Consistent marginals for a spin-½ chain with XXZ, ZXX, XZ, ZX and Z terms

Each site n ∈ ℤ has a spin ½, with Pauli matrices Xₙ, Yₙ, Zₙ, and

H = Σₙ [−XₙXₙ₊₁Zₙ₊₂ − ZₙXₙ₊₁Xₙ₊₂ − 0.5 (XₙZₙ₊₁ + ZₙXₙ₊₁ + Zₙ)].

Bound the ground-state energy per site, e, by requiring a cluster's density matrix to look translation invariant.

Gaps and percentages come from the printed, rounded numbers, unless stated otherwise.

On sites 1…4, sharing each term equally among its copies gives

K = −(1/2) (X₁X₂Z₃ + X₂X₃Z₄ + Z₁X₂X₃ + Z₂X₃X₄) − (1/6) (X₁Z₂ + X₂Z₃ + X₃Z₄ + Z₁X₂ + Z₂X₃ + Z₃X₄) − (1/8) (Z₁ + Z₂ + Z₃ + Z₄),

whose translates add up to H. The lowest of the 16 levels of K is −1.9848. So e ≥ −1.985 (bounds are verified and rounded outwards). Averaged over translations, the true state has the same reduced density matrix (marginal) on sites 1, 2, 3 and on 2, 3, 4, and minimizing ⟨K⟩ under that condition raises the bound to −1.785. To see what matters, each row below requires one more operator to have the same mean on all its copies in the cluster. Each was picked for its gain and simplicity, from up to 13 tried at that step.

operator | copies' means in the previous optimal density matrix | e ≥ | part of the full gain so far | lost if only this row is dropped (from unrounded values)
Zₙ | 0.75, 0.27, 0.27, 0.75 | −1.916 | 35% | 19%
YₙYₙ₊₁ | 0.30, 0.54, 0.30 | −1.885 | 50% | 18%
ZₙZₙ₊₁ | 0.13, 0.32, 0.13 | −1.858 | 64% | 20%
XₙXₙ₊₁ | 0.395, 0.328, 0.395 | −1.842 | 72% | 11%
XₙZₙ₊₁ | 0.442, 0.434, 0.513 | −1.836 | 75% | 7%
XₙZₙ₊₂ | 0.44, 0.62 | −1.825 | 80% | 5%

The multipliers of these conditions add terms that cancel between translates. Rounded, they give the certificate

K′ = −0.5 X₁X₂Z₃ − 0.5 X₂X₃Z₄ − 0.5 Z₁X₂X₃ − 0.5 Z₂X₃X₄ − 0.35 X₁Z₂ − 0.2 X₂Z₃ + 0.05 X₃Z₄ − 0.15 Z₁X₂ − 0.2 Z₂X₃ − 0.15 Z₃X₄ + 0.15 Z₁ − 0.5 Z₂ − 0.3 Z₃ + 0.15 Z₄ − 0.1 Y₁Y₂ + 0.3 Y₂Y₃ − 0.2 Y₃Y₄ − 0.15 Z₁Z₂ + 0.35 Z₂Z₃ − 0.2 Z₃Z₄ + 0.15 X₁X₂ − 0.45 X₂X₃ + 0.3 X₃X₄ − 0.1 X₁Z₃ + 0.1 X₂Z₄.

The lowest of the 16 levels of K′ is −1.83401. So e ≥ −1.835. The last row's −1.825 uses the multipliers before rounding, and the full −1.785 uses all the conditions, in separate certificates.

Matrix-product states of bond dimension χ give e ≤ −1.702 (χ = 2), −1.7288 (χ = 4) and −1.7296 (χ = 8 to 32). The best product state found has −1.5710, so the correlation energy is about 0.1586. The table's three lower bounds impose no condition, equal means for the terms of H, and equal marginals. The gap from the third to −1.7296 is given relative to the correlation energy.

cluster | states | no condition | terms of H | marginals | gap | time
1, 2, 3 | 8 | −2.296 | −2.292 | −2.292 | 355% | 0.01 s
1…4 | 16 | −1.985 | −1.906 | −1.785 | 35% | 0.02 s
1…5 | 32 | −1.865 | −1.803 | −1.747 | 11% | 0.02 s
1…6 | 64 | −1.826 | −1.763 | −1.745 | 9.7% | 0.1 s
1…7 | 128 | −1.811 | −1.747 | −1.7315 | 1.2% | 3 s

Hence −1.7315 ≤ e ≤ −1.7296. The lower bound comes from the marginals on sites 1…7, by a separate certificate that is not printed. On sites 1…7, operators outside H close 89% of the gap left at −1.747.

uncertified mean (a selection) | optimum on 4 spins | on 7 | trial state
XₙXₙ₊₁Zₙ₊₂ | 0.549 | 0.459 | 0.456
ZₙXₙ₊₁Xₙ₊₂ | 0.549 | 0.459 | 0.456
XₙZₙ₊₁ | 0.431 | 0.542 | 0.543
ZₙXₙ₊₁ | 0.431 | 0.542 | 0.543
Zₙ | 0.511 | 0.544 | 0.549
YₙYₙ₊₁ | 0.092 | 0.256 | 0.255
ZₙZₙ₊₁ | 0.373 | 0.226 | 0.228
XₙXₙ₊₁ | 0.463 | 0.457 | 0.461

The optimum has entropy under 0.01 bits on sites 1…4 but 0.33 on 1, 2, 3, a drop that no translation-invariant state can have. On 1…7 the drop is 0.10 bits.

With coefficient g on O = Zₙ, equal marginals within sites 1…6 and freshly optimized trial states with χ ≤ 16 give:

g | e ≥ | e ≤ | product state | gap | ⟨O⟩ at the optimum | in the trial state
−0.25 | −1.624 | −1.598 | −1.408 | 14% | 0.450 | 0.502
−0.5 | −1.745 | −1.7296 | −1.5710 | 9.7% | 0.517 | 0.549
−0.75 | −1.8808 | −1.8720 | −1.7400 | 6.7% | 0.570 | 0.590
−1 | −2.0292 | −2.0243 | −1.9142 | 4.5% | 0.616 | 0.628
−1.5 | −2.3574 | −2.3561 | −2.2775 | 1.7% | 0.695 | 0.698